A sum of squares for the ionic Hubbard model on a star with five arms

The operator cᵢσ removes an electron of spin σ, with nᵢσ = c†ᵢσcᵢσ and nᵢ = nᵢ↑ + nᵢ↓. Summing over both spins, over all sites and over the bonds 1–2, 1–3, 1–4, 1–5, 1–6, H = −Σ t(c†ᵢσcⱼσ + h.c.) + Σ U nᵢ↑nᵢ↓ + Σ ε nᵢ. There are N particles. Enclose the lowest eigenvalue E₀ for
  t = 3; U = −4; ε = 1 on site 1 and 0 elsewhere; N = 6

Bounds are rounded outwards (lower ones down, upper ones up). Percentages come from the rounded numbers as printed.

The aim is to write the energy as a constant plus squares A†A, whose means cannot be negative. H is unchanged by complex conjugation, ↑ ↔ ↓ and the site permutations (2 3 4 5 6) and (2 3). Average the ground state over the group that these generate, and write ≃ between operators that then have equal means. Then H ≃ 2n₁↑ − 60c†₁↑c₂↑ − 4n₁↑n₁↓ − 20n₂↑n₂↓. Take
  A₁ = 7c₁↑ − 3c₂↑ − 3c₄↑ − 8c₅↑ − n₁↓c₁↑ − 2n₃↓c₃↑ + 6n₅↓c₅↑ − 2n₆↓c₆↑
    A₁†A₁ = 49n₁↑ + 9n₂↑ + 9n₄↑ + 64n₅↑ − 13n₁↑n₁↓ + 4n₃↑n₃↓ − 60n₅↑n₅↓ + 4n₆↑n₆↓ − (21c†₁↑c₂↑ + 21c†₁↑c₄↑ + 56c†₁↑c₅↑ − 9c†₂↑c₄↑ − 24c†₂↑c₅↑ − 24c†₄↑c₅↑ − 3n₁↓c†₁↑c₂↑ − 3n₁↓c†₁↑c₄↑ − 8n₁↓c†₁↑c₅↑ + 14n₃↓c†₁↑c₃↑ − 6n₃↓c†₂↑c₃↑ − 6n₃↓c†₃↑c₄↑ − 16n₃↓c†₃↑c₅↑ − 42n₅↓c†₁↑c₅↑ + 18n₅↓c†₂↑c₅↑ + 18n₅↓c†₄↑c₅↑ + 14n₆↓c†₁↑c₆↑ − 6n₆↓c†₂↑c₆↑ − 6n₆↓c†₄↑c₆↑ − 16n₆↓c†₅↑c₆↑ − 2n₁↓n₃↓c†₁↑c₃↑ + 6n₁↓n₅↓c†₁↑c₅↑ − 2n₁↓n₆↓c†₁↑c₆↑ + 12n₃↓n₅↓c†₃↑c₅↑ − 4n₃↓n₆↓c†₃↑c₆↑ + 12n₅↓n₆↓c†₅↑c₆↑ + h.c.) ≃ 49n₁↑ + 82n₂↑ − 196c†₁↑c₂↑ + 114c†₂↑c₃↑ − 13n₁↑n₁↓ − 52n₂↑n₂↓ + 28n₁↑c†₁↓c₂↓ + 28n₂↑c†₁↓c₂↓ + 40n₂↑c†₂↓c₃↓ − 4n₁↑n₂↑c†₁↓c₂↓ − 40n₂↑n₃↑c†₂↓c₃↓
  A₂ = 2c†₁↑ − 2n₁↓c†₁↑ + 3n₆↓c†₆↑
    A₂†A₂ = 4 − 4n₁↑ − 4n₁↓ + 9n₆↓ + 4n₁↑n₁↓ − 9n₆↑n₆↓ − (6n₆↓c†₁↑c₆↑ − 6n₁↓n₆↓c†₁↑c₆↑ + h.c.) ≃ 4 − 8n₁↑ + 9n₂↑ + 4n₁↑n₁↓ − 9n₂↑n₂↓ − 12n₂↑c†₁↓c₂↓ + 12n₁↑n₂↑c†₁↓c₂↓
  A₃ = n₃↓c†₃↑ − n₅↓c†₅↑
    A₃†A₃ = n₃↓ + n₅↓ − n₃↑n₃↓ − n₅↑n₅↓ + (n₃↓n₅↓c†₃↑c₅↑ + h.c.) ≃ 2n₂↑ − 2n₂↑n₂↓ + 2n₂↑n₃↑c†₂↓c₃↓
  A₄ = 5c†₁↑ + 2c†₂↑ + 2c†₃↑ + 3c†₄↑ + 2c†₅↑ + 3c†₆↑ + n₁↓c†₁↑ + 2n₂↓c†₂↑
    A₄†A₄ = 55 − 25n₁↑ + 11n₁↓ − 4n₂↑ + 12n₂↓ − 4n₃↑ − 9n₄↑ − 4n₅↑ − 9n₆↑ − 11n₁↑n₁↓ − 12n₂↑n₂↓ − (10c†₁↑c₂↑ + 10c†₁↑c₃↑ + 15c†₁↑c₄↑ + 10c†₁↑c₅↑ + 15c†₁↑c₆↑ + 4c†₂↑c₃↑ + 6c†₂↑c₄↑ + 4c†₂↑c₅↑ + 6c†₂↑c₆↑ + 6c†₃↑c₄↑ + 4c†₃↑c₅↑ + 6c†₃↑c₆↑ + 6c†₄↑c₅↑ + 9c†₄↑c₆↑ + 6c†₅↑c₆↑ + 2n₁↓c†₁↑c₂↑ + 2n₁↓c†₁↑c₃↑ + 3n₁↓c†₁↑c₄↑ + 2n₁↓c†₁↑c₅↑ + 3n₁↓c†₁↑c₆↑ + 10n₂↓c†₁↑c₂↑ + 4n₂↓c†₂↑c₃↑ + 6n₂↓c†₂↑c₄↑ + 4n₂↓c†₂↑c₅↑ + 6n₂↓c†₂↑c₆↑ + 2n₁↓n₂↓c†₁↑c₂↑ + h.c.) ≃ 55 − 14n₁↑ − 18n₂↑ − 120c†₁↑c₂↑ − 114c†₂↑c₃↑ − 11n₁↑n₁↓ − 12n₂↑n₂↓ − 24n₁↑c†₁↓c₂↓ − 20n₂↑c†₁↓c₂↓ − 40n₂↑c†₂↓c₃↓ − 4n₁↑n₂↑c†₁↓c₂↓
  (Σn − 6) ≃ −6 + 2n₁↑ + 10n₂↑, whose mean is 0
Let W = 3A₁†A₁ + 2A₂†A₂ + 55A₃†A₃ + 3A₄†A₄ − 32(Σn − 6), and compare it with the energy term by term:
operator | coefficient in W | in 16H
c†₁↑c₂↑ | 3·(−196) + 3·(−120) = −948 | −960
n₁↑n₁↓ | 3·(−13) + 2·4 + 3·(−11) = −64 | −64
n₂↑n₂↓ | 3·(−52) + 2·(−9) + 55·(−2) + 3·(−12) = −320 | −320
n₁↑ | 3·49 + 2·(−8) + 3·(−14) − 32·2 = 25 | 32
n₂↑c†₁↓c₂↓ | 3·28 + 2·(−12) + 3·(−20) = 0 | 0
n₂↑ | 3·82 + 2·9 + 55·2 + 3·(−18) − 32·10 = 0 | 0
c†₂↑c₃↑ | 3·114 + 3·(−114) = 0 | 0
n₁↑c†₁↓c₂↓ | 3·28 + 3·(−24) = 12 | 0
n₂↑c†₂↓c₃↓ | 3·40 + 3·(−40) = 0 | 0
n₁↑n₂↑c†₁↓c₂↓ | 3·(−4) + 2·12 + 3·(−4) = 0 | 0
n₂↑n₃↑c†₂↓c₃↓ | 3·(−40) + 55·2 = −10 | 0
1 | 2·4 + 3·55 − 32·(−6) = 365 | 0
So 16H ≃ W − 365 + 7n₁↑ − 12c†₁↑c₂↑ − 12n₁↑c†₁↓c₂↓ + 10n₂↑n₃↑c†₂↓c₃↓. As ⟨W⟩ ≥ 0 and products of n's have means in [0, 1] and the other terms in [−½, ½], E₀ ≥ (−365 − 6 − 6 − 5)/16 = −191/8 = −23.875.

For an upper bound, fill the orthogonal orbitals (−1, −1, 3, −1, −1, −1), (1, 2, 1, 0, 0, 0) and (−1, 1, −1, −1, −1, −1) with both spins. Then γᵢⱼ = ⟨c†ᵢcⱼ⟩ for one spin is the sum of vᵢvⱼ/|v|² over the orbitals v, so γ₁₁ = 17/42, γ₂₂ = 19/21, γ₃₃ = 41/42, γ₄₄ = γ₅₅ = γ₆₆ = γ₁₂ = γ₁₄ = γ₁₅ = γ₁₆ = 5/21, γ₁₃ = 5/42. By Wick's theorem, ⟨nᵢnⱼ⟩ = γᵢᵢγⱼⱼ − γᵢⱼ², without the last term for opposite spins, so ⟨n₁↑n₁↓⟩ = 289/1764, ⟨n₂↑n₂↓⟩ = 361/441, ⟨n₃↑n₃↓⟩ = 1681/1764, ⟨n₄↑n₄↓⟩ = ⟨n₅↑n₅↓⟩ = ⟨n₆↑n₆↓⟩ = 25/441. This gives −48·(5/21) − 12·(5/42) = −90/7 from the hopping, −4·(289/1764) − 4·(361/441) − 4·(1681/1764) − 12·(25/441) = −1238/147 from the interaction and 2·(17/42) = 17/21 from the site terms. So ⟨H⟩ = −1003/49 ≤ −20.4693.

Hence −23.875 ≤ E₀ ≤ −20.4693, a gap of 26% of the energy that the trial state gains by hopping (12.857). Numerically (uncertified) E₀ ≈ −21.8763, so the lower bound has 59% of the slack.